From D towards DQG, one inequality at a time: HSiO⁺ with Si–O at 2.6 Å, (8e, 8o)

The model geometry is linear, with these bond lengths in Å: Si–O 1.50; Si–H 1.49. From there Si–O is set to 2.6 Å, the pieces moving rigidly. H is the Coulomb Hamiltonian of 8 electrons in the 8 natural orbitals of a ¹A₁ CASSCF/cc-pVDZ solution, with 7 inner orbitals (5 a₁, 1 b₁, 1 b₂) kept full. This finite model is defined by its integrals in double precision, and its lower bounds say nothing about the continuum.

Orbitals (C2v labels; main atomic weights):
1 (a₁): σ(Si–H); Si 3s 52%, H 1s 37%
2 (b₂), 3 (b₁): O 2pπ
4 (a₁): σ(Si–O); O 2p 41%, Si 3p 30%
5 (a₁): σ*(Si–O); O 2p 58%, Si 3s 20%
6 (b₁), 7 (b₂): Si 3pπ
8 (a₁): σ*(Si–H); Si 3p 44%, H 1s 43%

The determinant Φ with occupations |22220000⟩ lies at −363.6368 hartree. E is H's lowest singlet eigenvalue, in millihartree (mEh) from there, and −E will be called the correlation energy. Starting from the D lower bound, how much does each short violated inequality of type Q or G buy?

Energy bounds are rounded outwards (lower ones down, upper ones up). The gaps and percentages that follow come from the printed numbers.

⟨H⟩ is linear in the one- and two-electron density matrices (the moments), so its minimum under conditions that every state obeys is a lower bound, here certified in interval arithmetic. The minimizing moments are called the optimum. With annihilators a, occupations n = a†a and their total N, ⟨B†B⟩ ≥ 0 for any linear combination B of monomials aa (D), a†a† (Q) or a†a (G). The moments are spin-invariant, and obey the sum rules ⟨X(N − 8)⟩ = ⟨XS_z⟩ = 0 for X = 1 or a†a.

Full CI (492 ¹A₁ functions) gives a state Ψ with the leading weights |22220000⟩ 0.470, |22111100⟩ 0.072, |21211010⟩ 0.072, |22120100⟩ 0.049, |21220010⟩ 0.049, |21120110⟩ 0.043 and occupations 1.963, 1.669, 1.669, 1.543, 0.494, 0.318, 0.318, 0.025. With such a weight, Φ may lie well above the Hartree–Fock determinant, which would make relative gaps look smaller. Another singlet lies only about 23 mEh higher, so an optimum may resemble a mixture of states more than Ψ. Ψ proves E ≤ −292.2 and is numerically exact, so a lower bound's gap to that is its own slack. D gives E ≥ −5944.7, a gap of 1934% of the correlation energy, and DQG gives E ≥ −328.7 (12%, in 0.08 s). Each step below finds a few monomials that expose a violation in the last optimum, imposes the condition on all their combinations (a small block of its matrix), and minimizes again. Progress is given as a share of the way from D to DQG. Moments are uncertified, and those of the D optimum include the occupations 3.797, 0.000, 0.000, 1.848, 2.337, 0.000, 0.000, 0.017.

Step 1. The optimum violates G on orbitals 1 [σ(Si–H)] and 5 [σ*(Si–O)]. For B = a†₁↑a₅↓, B†B = (1−n₁↑)n₅↓ = n₅↓ − n₁↑n₅↓ has the mean 0.005 in Ψ, but −3.146 in that optimum. Then E ≥ −5837.2, up by 107.5, and 1.9% of the way.

Step 2. The optimum violates G on orbitals 1 [σ(Si–H)] and 3 [O 2pπ]. For B = a†₁↑a₃↓, B†B = (1−n₁↑)n₃↓ = n₃↓ − n₁↑n₃↓ has the mean 0.015 in Ψ, but −5.031 in that optimum. Then E ≥ −5837.2, with no visible gain.

Step 3. The optimum violates G on orbitals 1 [σ(Si–H)] and 2 [O 2pπ]. For B = a†₁↑a₂↓, B†B = (1−n₁↑)n₂↓ = n₂↓ − n₁↑n₂↓ has the mean 0.015 in Ψ, but −5.046 in that optimum. Then E ≥ −5115.5, up by 721.7, and 15% of the way.

Step 4. The optimum violates G on orbitals 4 [σ(Si–O)] and 5 [σ*(Si–O)]. Take B₁ = a†₄↑a₅↓ and B₂ = a†₅↑a₄↓.
rounded mean of | Ψ | after step 3
B₁†B₁ = (1−n₄↑)n₅↓ = n₅↓ − n₄↑n₅↓ | 0.177 | −0.021
B₂†B₂ = n₄↓(1−n₅↑) = n₄↓ − n₄↓n₅↑ | 0.701 | −0.124
B₁†B₂ = a†₅↓a₄↑a†₅↑a₄↓ = −a†₅↑a†₅↓a₄↓a₄↑ | 0.269 | 2.577
The last column's −0.124 for B₂ is already impossible, and the cross term makes it worse. For B = B₁ − B₂, ⟨B†B⟩ = −0.021 − 0.124 − 2×2.577 = −5.299, against 0.340 in Ψ. Then E ≥ −5026.5, up by 89.0, and 16% of the way.

Step 5. The optimum violates G on orbitals 1 [σ(Si–H)], 4 [σ(Si–O)] and 5 [σ*(Si–O)]. Take B₁ = a†₁↑a₅↓ and B₂ = a†₁↑a₄↓.
rounded mean of | Ψ | after step 4
B₁†B₁ = (1−n₁↑)n₅↓ = n₅↓ − n₁↑n₅↓ | 0.005 | 0.000
B₂†B₂ = (1−n₁↑)n₄↓ = n₄↓ − n₁↑n₄↓ | 0.010 | −0.003
B₁†B₂ = (1 − n₁↑)a†₅↓a₄↓ | 0.000 | −1.068
The last column's −0.003 for B₂ is already impossible, and the cross term makes it worse. For B = B₁ + B₂, ⟨B†B⟩ = 0.000 − 0.003 − 2×1.068 = −2.139, against 0.015 in Ψ. Then E ≥ −4791.5, up by 235.0, and 21% of the way.

Step 6. The optimum violates G on orbitals 1 [σ(Si–H)], 3 [O 2pπ] and 5 [σ*(Si–O)]. Take B₁ = a†₁↑a₃↓ and B₂ = a†₅↑a₃↓.
rounded mean of | Ψ | after step 5
B₁†B₁ = (1−n₁↑)n₃↓ = n₃↓ − n₁↑n₃↓ | 0.015 | 0.000
B₂†B₂ = n₃↓(1−n₅↑) = n₃↓ − n₃↓n₅↑ | 0.662 | −0.053
B₁†B₂ = −n₃↓a†₅↑a₁↑ | 0.000 | −0.810
The last column's −0.053 for B₂ is already impossible, and the cross term makes it worse. For B = B₁ + B₂, ⟨B†B⟩ = 0.000 − 0.053 − 2×0.810 = −1.673, against 0.677 in Ψ. Then E ≥ −4791.4, up by 0.1, and 21% of the way.

Step 7. The optimum violates Q on orbital 2 [O 2pπ]. For B = a†₂↑a†₂↓, B†B = (1−n₂↑)(1−n₂↓) = 1 − n₂↑ − n₂↓ + n₂↑n₂↓ has the mean 0.046 in Ψ, but −2.004 in that optimum. Then E ≥ −4639.5, up by 151.9, and 23% of the way.

Step 8. The optimum violates Q on orbital 3 [O 2pπ]. For B = a†₃↑a†₃↓, B†B = (1−n₃↑)(1−n₃↓) = 1 − n₃↑ − n₃↓ + n₃↑n₃↓ has the mean 0.046 in Ψ, but −0.810 in that optimum. Then E ≥ −4592.2, up by 47.3, and 24% of the way.

Step 9. The optimum violates G on orbitals 3 [O 2pπ], 4 [σ(Si–O)], 5 [σ*(Si–O)] and 6 [Si 3pπ]. Take B₁ = a†₅↑a₃↓ and B₂ = a†₄↑a₆↓.
rounded mean of | Ψ | after step 8
B₁†B₁ = n₃↓(1−n₅↑) = n₃↓ − n₃↓n₅↑ | 0.662 | 0.271
B₂†B₂ = (1−n₄↑)n₆↓ = n₆↓ − n₄↑n₆↓ | 0.065 | 0.107
B₁†B₂ = a†₃↓a₅↑a†₄↑a₆↓ = a†₃↓a†₄↑a₆↓a₅↑ | −0.120 | −0.901
In the last column the cross term's size exceeds the Cauchy–Schwarz limit √(0.271×0.107) = 0.170. For B = B₁ + B₂, ⟨B†B⟩ = 0.271 + 0.107 − 2×0.901 = −1.424, against 0.487 in Ψ. Then E ≥ −4529.2, up by 63.0, and 25% of the way.

Step 10. The optimum violates G on orbitals 2 [O 2pπ], 4 [σ(Si–O)] and 5 [σ*(Si–O)]. Take B₁ = a†₅↑a₂↓ and B₂ = a†₄↑a₂↓.
rounded mean of | Ψ | after step 9
B₁†B₁ = n₂↓(1−n₅↑) = n₂↓ − n₂↓n₅↑ | 0.662 | −0.128
B₂†B₂ = n₂↓(1−n₄↑) = n₂↓ − n₂↓n₄↑ | 0.148 | −0.206
B₁†B₂ = −n₂↓a†₄↑a₅↑ | 0.028 | 0.617
The last column's −0.206 for B₂ is already impossible, and the cross term makes it worse. For B = B₁ − B₂, ⟨B†B⟩ = −0.128 − 0.206 − 2×0.617 = −1.568, against 0.754 in Ψ. Then E ≥ −4428.1, up by 101.1, and 27% of the way.

Some later steps, taken in the same way:
step | type | the block's lowest eigenvalue | E ≥ | of the way | gap over −E
15 | G | −0.58 | −4266.9 | 30% | 1360%
20 | G | −0.33 | −4189.0 | 31% | 1334%
30 | G | −0.54 | −3778.2 | 39% | 1193%
40 | G | −0.23 | −3502.9 | 43% | 1099%

At step 10, withdrawing the block of step 1, 2, 3, 4, 5, 6, 7, 8, 9 or 10 would cost under 0.1, under 0.1, 340.6, 437.4, 265.7, 77.1, 34.2, 53.4, 40.7 or 101.1 mEh. After step 40, the whole matrices still have an eigenvalue of −0.64 in Q and −3.2 in G.